Effective mass along ∇x from the ground state's density, in a hexagonal lattice with plane group p31m

In the infinite continuum, H = −∇² + (∇²√ρ)/√ρ has ground state √ρ, where

ρ = 1 − 0.1 C₁ + 0.1 C₂ + 0.15 C₃
C₁ = cos x + cos y + cos(x − y)
C₂ = cos 2x + cos 2y + cos(2x − 2y)
C₃ = sin(3x − 2y) + sin(3x − y) − sin(2x − 3y) − sin(2x + y) − sin(x − 3y) − sin(x + 2y)

The coordinates are the phases of the reciprocal basis vectors, in which ∇² = ∂x² + ∂x∂y + ∂y². For small k along ∇x the lowest band is φ|k|². Bound φ = m/m*, which is also a mean-field condensate's superfluid fraction at this density.

Bounds are rounded outwards (lower ones down, upper ones up). Percentages come from the printed numbers.

For periodic u, the state √ρ exp(iκ(x + u)) has energy κ²J, where J = ⟨ρ|∇(x + u)|²⟩ is a mean over the cell. The best u is exact to order κ², so φ = min J. Subdividing the cell proves 0.11 ≤ ρ ≤ 1.71, so φ ≥ 0.11. By Cauchy–Schwarz, any conserved current also gives a lower bound. A uniform one gives φ ≥ 1/⟨1/ρ⟩ ≥ 0.83. At fixed x, ρ averages to 1 − 0.1 cos x + 0.1 cos 2x, so the best u(x) gives the harmonic mean of that, φ ≤ 0.991.

Any u has a residual r = ∇·ρ∇(x + u), and correcting it would lower J by exactly ⟨r (−∇·ρ∇)⁻¹ r⟩. Replacing ρ there by its extremes puts the minimum between J − R/0.11 and J − R/1.71, where R = ⟨r (−∇²)⁻¹ r⟩. These 35 waves are needed, with −∇²f = tf:

wave | t | mean square
f₁ = sin x | 1 | 1/2
f₂ = sin y + sin(x − y) | 1 | 1
f₃ = sin 2x | 4 | 1/2
f₄ = sin 2y + sin(2x − 2y) | 4 | 1
f₅ = cos(3x − y) − cos(2x + y) | 7 | 1
f₆ = cos(3x − 2y) − cos(x + 2y) | 7 | 1
f₇ = cos(2x − 3y) − cos(x − 3y) | 7 | 1
f₈ = cos y − cos(x − y) | 1 | 1
f₉ = cos(2x − y) − cos(x + y) | 3 | 1
f₁₀ = sin(2x − y) + sin(x + y) | 3 | 1
f₁₁ = cos 2y − cos(2x − 2y) | 4 | 1
f₁₂ = sin(3x − y) + sin(2x + y) | 7 | 1
f₁₃ = sin(3x − 2y) + sin(x + 2y) | 7 | 1
f₁₄ = sin(2x − 3y) − sin(x − 3y) | 7 | 1
f₁₅ = sin 3x | 9 | 1/2
f₁₆ = cos 3y − cos(3x − 3y) | 9 | 1
f₁₇ = cos(4x − 2y) − cos(2x + 2y) | 12 | 1
f₁₈ = sin(4x − 2y) + sin(2x + 2y) | 12 | 1
f₁₉ = cos(4x − y) − cos(3x + y) | 13 | 1
f₂₀ = cos(4x − 3y) − cos(x + 3y) | 13 | 1
f₂₁ = cos(3x − 4y) − cos(x − 4y) | 13 | 1
f₂₂ = sin 4x | 16 | 1/2
f₂₃ = sin 4y + sin(4x − 4y) | 16 | 1
f₂₄ = cos(5x − 2y) − cos(3x + 2y) | 19 | 1
f₂₅ = cos(5x − 3y) − cos(2x + 3y) | 19 | 1
f₂₆ = cos(5x − y) − cos(4x + y) | 21 | 1
f₂₇ = sin(5x − y) + sin(4x + y) | 21 | 1
f₂₈ = cos(5x − 4y) − cos(x + 4y) | 21 | 1
f₂₉ = sin(5x − 4y) + sin(x + 4y) | 21 | 1
f₃₀ = sin(4x − 5y) − sin(x − 5y) | 21 | 1
f₃₁ = sin 5x | 25 | 1/2
f₃₂ = sin 5y + sin(5x − 5y) | 25 | 1
f₃₃ = sin(6x − 3y) + sin(3x + 3y) | 27 | 1
f₃₄ = sin(6x − 2y) + sin(4x + 2y) | 28 | 1
f₃₅ = sin(6x − 4y) + sin(2x + 4y) | 28 | 1

∇x·∇C₁ = −f₁ − 0.5 f₂, ∇x·∇C₂ = −2 f₃ − f₄ and ∇x·∇C₃ = 2.5 f₅ + 2 f₆ − 0.5 f₇. So u = 0 has r = 0.1 f₁ + 0.05 f₂ − 0.2 f₃ − 0.1 f₄ + 0.375 f₅ + 0.3 f₆ − 0.075 f₇ and R = 0.1²×(1/2)/1 + 0.05²×1/1 + 0.2²×(1/2)/4 + 0.1²×1/4 + 0.375²×1/7 + 0.3²×1/7 + 0.075²×1/7 ≈ 0.04875, giving 0.556 ≤ φ ≤ 0.972, which gains nothing from below. Next vary u in f₁, f₃, f₅ and f₆.

−∇·(C₁∇f₁) = (1/4) f₂ + f₃ + (3/4) f₁₀
−∇·(C₂∇f₁) = (1/2) f₁ + f₁₃ + (3/2) f₁₅
−∇·(C₃∇f₁) = (1/4) f₇ − (3/4) f₉ + (1/2) f₁₁ − (3/4) f₁₆ − (3/2) f₁₇ − (7/4) f₁₉
−∇·(C₁∇f₃) = f₁ + (3/2) f₁₀ + (5/2) f₁₂ + 3 f₁₅
−∇·(C₂∇f₃) = f₄ + 3 f₁₈ + 4 f₂₂
−∇·(C₃∇f₃) = (1/2) f₈ − (3/2) f₁₆ + (5/2) f₂₀ − 4 f₂₄ − (9/2) f₂₆
−∇·(C₁∇f₅) = (13/4) f₆ + (9/4) f₉ + (9/2) f₁₇ + (19/4) f₁₉
−∇·(C₂∇f₅) = −f₈ − (3/2) f₉ − 3 f₁₆ − 4 f₁₉ + (11/2) f₂₅ + 6 f₂₆
−∇·(C₃∇f₅) = −(1/4) f₂ + (7/4) f₁₃ + (7/4) f₁₄ + 3 f₁₈ − 4 f₂₃ − (21/4) f₂₇ − (21/4) f₂₉ − (25/2) f₃₁ + (27/4) f₃₃ + 7 f₃₄
−∇·(C₁∇f₆) = (13/4) f₅ + (9/4) f₉ − (5/2) f₁₁ − (15/4) f₁₆ + (9/2) f₁₇ + (19/4) f₂₀
−∇·(C₂∇f₆) = 4 f₂₁ + (11/2) f₂₄ + 6 f₂₈
−∇·(C₃∇f₆) = (1/4) f₂ + (3/4) f₁₀ + (7/4) f₁₂ − (7/4) f₁₄ − 8 f₂₂ − (21/4) f₂₇ − (21/4) f₃₀ − (25/4) f₃₂ + (27/4) f₃₃ + 7 f₃₅

With coefficients c₁, c₃, c₅ and c₆, J = 1 − 0.1 c₁ + 0.2 c₃ − 0.75 c₅ − 0.6 c₆ + 0.525 c₁² − 0.1 c₁c₃ + 2 c₃² + 7 c₅² − 0.65 c₅c₆ + 7 c₆². Near its minimum, u = 0.091 f₁ − 0.048 f₃ + 0.056 f₅ + 0.045 f₆ has J ≈ 0.9562 and
r = −0.00035 f₁ + 0.0526875 f₂ + 0.0011 f₃ − 0.0952 f₄ − 0.002375 f₅ + 0.0032 f₆ − 0.0784125 f₇ + 0.0092 f₈ + 0.0413625 f₉ − 0.0054375 f₁₀ − 0.018075 f₁₁ − 0.0238125 f₁₂ − 0.0238 f₁₃ − 0.0028875 f₁₄ − 0.02805 f₁₅ − 0.0006375 f₁₆ + 0.065925 f₁₇ − 0.0108 f₁₈ + 0.0728875 f₁₉ + 0.039375 f₂₀ − 0.018 f₂₁ + 0.0732 f₂₂ + 0.0336 f₂₃ − 0.05355 f₂₄ − 0.0308 f₂₅ − 0.066 f₂₆ + 0.0795375 f₂₇ − 0.027 f₂₈ + 0.0441 f₂₉ + 0.0354375 f₃₀ + 0.105 f₃₁ + 0.0421875 f₃₂ − 0.1022625 f₃₃ − 0.0588 f₃₄ − 0.04725 f₃₅.
Then R ≈ 0.00982 (its largest parts being 28% from f₂, 23% from f₄ and 8.9% from f₇), so 0.866 ≤ φ ≤ 0.951. The best u has the symmetry of ∇x·∇ρ, and all such waves up to a cutoff give:

symmetrized waves in u | J ≤ | φ ≥ | φ ≤ | width/(1 − φ) | time
14 with t ≤ 7 | 0.950 | 0.914 | 0.948 | 60% | 4 ms
34 with t ≤ 19 | 0.948 | 0.925 | 0.946 | 37% | 4 ms
78 with t ≤ 43 | 0.9439 | 0.9412 | 0.9438 | 4.6% | 2 ms
175 with t ≤ 97 | 0.94341 | 0.94317 | 0.94340 | 0.41% | 3 ms
376 with t ≤ 211 | 0.943359 | 0.943345 | 0.943358 | 0.023% | 11 ms

So 1.060042 ≤ m*/m ≤ 1.060058. Second order in ρ − 1 gives 1 − 0.04875, which is provably too high, by about 14% of 1 − φ.

Changing the modulation gives:

ρ | second order | certified φ
1 − 0.05 C₁ + 0.05 C₂ + 0.075 C₃ | 0.9878 | [0.9874, 0.9875]
1 + 0.05 C₁ − 0.05 C₂ − 0.075 C₃ | 0.9878 | [0.9875, 0.9876]
1 + 0.1 C₂ + 0.15 C₃ | 0.9588 | [0.9558, 0.9559]
1 − 0.1 C₁ + 0.15 C₃ | 0.9588 | [0.9522, 0.9523]
1 − 0.1 C₁ + 0.1 C₂ | 0.9850 | [0.9858, 0.9859]